Bose–Hubbard model on the triangular lattice at filling 3

Each site of the infinite triangular lattice holds any number of bosons, n = b†b. A site has 6 neighbours.
H = −Σ_⟨ij⟩ K_ij + Σ u_i, with K_ij = b_i†b_j + h.c. and u = 6n(n − 1).
Bound e, the lowest energy per site at mean density ⟨n⟩ = 3.

Bounds and percentage ranges are rounded outwards (lower ends down, upper ends up). Gaps and other percentages come from the printed numbers.

Anderson's bound writes H as a sum of overlapping cluster Hamiltonians h, each at least its lowest level. A chemical potential handles the density: replacing u by v = u − 23n shifts e by −69. Each h conserves N = Σ n, so small N can be diagonalized (levels at or near the minimum are rounded down, to certified floors). For the tail of large N, h is bounded by a sum of one-site floors, since ±K_ij ≤ n_i + n_j.
A bond has h = −K₁₂ + (1/6)(v₁ + v₂). On |3, 3⟩, |4, 2⟩, |5, 1⟩, |6, 0⟩ (symmetrized) it is [−11, −2√6, 0, 0; −2√6, −9, −√10, 0; 0, −√10, −3, −√6; 0, 0, −√6, 7]. For N = 0…7 the lowest levels are 0, −4.833, −8.903, −11.964, −14.078, −15.202, −15.3479, −14.503. For whole n the floor is n² − (35/6)n ≥ 2n − 46/3 on each end, so h ≥ 2N − 92/3, which is at least −14.6667 from N = 8 on. So e ≥ 69 + 3 × (−15.3479) ≥ 22.956.

For the star of bonds around a site, let h be 0.57u − 14.8n at the centre, plus the mean of 0.43u − 10.2n − 3K over its 6 neighbours. For N = 0…24 the lowest levels are 0, −14.914, −23.217, −26.741, −29.566, −32.088, −34.395, −36.522, −38.485, −40.287, −41.93, −43.417, −44.748, −45.928, −46.958, −47.84, −48.572, −49.157, −49.595, −49.887, −50.0327, −50.0334, −49.889, −49.6, −49.167, and none is below −48.590 from there to N = 30. For whole n the floor is 3.42n² − 21.22n ≥ 1.3n − 36.78 on the centre and 0.43n² − 2.63n ≥ 1.3n − 8.9 on each of 6 tips, so h ≥ 1.3N − 90.18, which is at least −49.88 from N = 31 on. The stars add up to H with u replaced by u − 25n, so e ≥ 75 − 50.0334 ≥ 24.966.

Trial states bound e from above. The best Gutzwiller product of one-site states that was found has probabilities P(0), P(1), … ≈ 0.001, 0.029, 0.248, 0.458, 0.224, 0.037, 0.003, <0.001, … with |⟨b⟩| = 1.58. From its unrounded amplitudes, on-site energy 40.6034 and hopping −14.959 give e ≤ 25.645. Products of clusters of 2 sites, holding 1/6 of the bonds, give 25.614. Those of 3 sites, holding 1/3 of the bonds, give 25.577. Those of 4 sites, holding 5/12 of the bonds, give 25.556.

In the table, a cluster's bonds first have equal weights within a class, each with its share of its ends. Then each u, n and bond gets its own weight. The chemical potential is optimized for every entry. Sectors up to the listed N are certified one by one, on symmetric states, which hold the lowest level by Perron–Frobenius. Gaps from the reweighted bounds to 25.556 are relative to T = 15.0, the size of the hopping energy in the cluster product.
clusters | sites | N ≤ | states in the largest sector | e ≥ (equal) | e ≥ (reweighted) | gap | seconds
bonds | 2 | 24 | 13 | 22.956 | 22.956 | 17% | 0.09
triangles | 3 | 13 | 21 | 23.965 | 23.965 | 11% | 0.07
two triangles on one bond | 4 | 16 | 285 | 24.391 | 24.420 | 7.6% | 0.5
stars | 7 | 34 | 15121 | 24.947 | 24.966 | 3.9% | 7

Once averaged over the lattice's symmetries, a state has the same ⟨n⟩, ⟨u⟩ and ⟨K⟩ throughout each class, and reweighting exploits that. The optimum of the equally weighted stars has these uncertified averages:
part | averages | its best share of the class's u or K
α: 1 site of degree 6 | ⟨n⟩ = 3.00, ⟨u⟩ = 40.54 | 0.57
β: 6 sites of degree 1 | ⟨n⟩ = 3.00, ⟨u⟩ = 40.00 | 0.43
6 bonds α–β | ⟨K⟩ = 5.11 | 1.00
After reweighting, ⟨u⟩ = 40.28 on sites and ⟨K⟩ = 5.11 on bonds. Leaving the weights of n or of u unoptimized gives 24.951 or 24.947. With all weights free, also making equivalent sites agree on every P(n) up to n = 6 adds nothing visible. At the reweighted optimum (24.966) the 7-site cluster has N = 21, and P(n) ≈ 0.001, 0.025, 0.241, 0.476, 0.223, 0.032, 0.002, <0.001, … on a site of degree 6, against 0.001, 0.028, 0.247, 0.461, 0.224, 0.037, 0.002, <0.001, … in the cluster product. Thus 24.966 ≤ e ≤ 25.556, and the Gutzwiller bound is too high by 0.59% to 4.6% of T.

With the hopping scaled by s, using reweighted two triangles on one bond:
s | e ≥ | Gutzwiller e ≤ | its largest |⟨b⟩|
1/4 | 34.850 | 35.442 | 1.19
1/2 | 31.829 | 32.669 | 1.45
3/4 | 28.241 | 29.292 | 1.54
5/4 | 20.460 | 21.835 | 1.61
3/2 | 16.408 | 17.912 | 1.63
2 | 8.115 | 9.839 | 1.65
As e is concave in s, the true hopping energy at s = 1 is at least (8.115 − 25.556)/1 = −17.441 and at most (25.556 − 31.829)/0.5 = −12.546.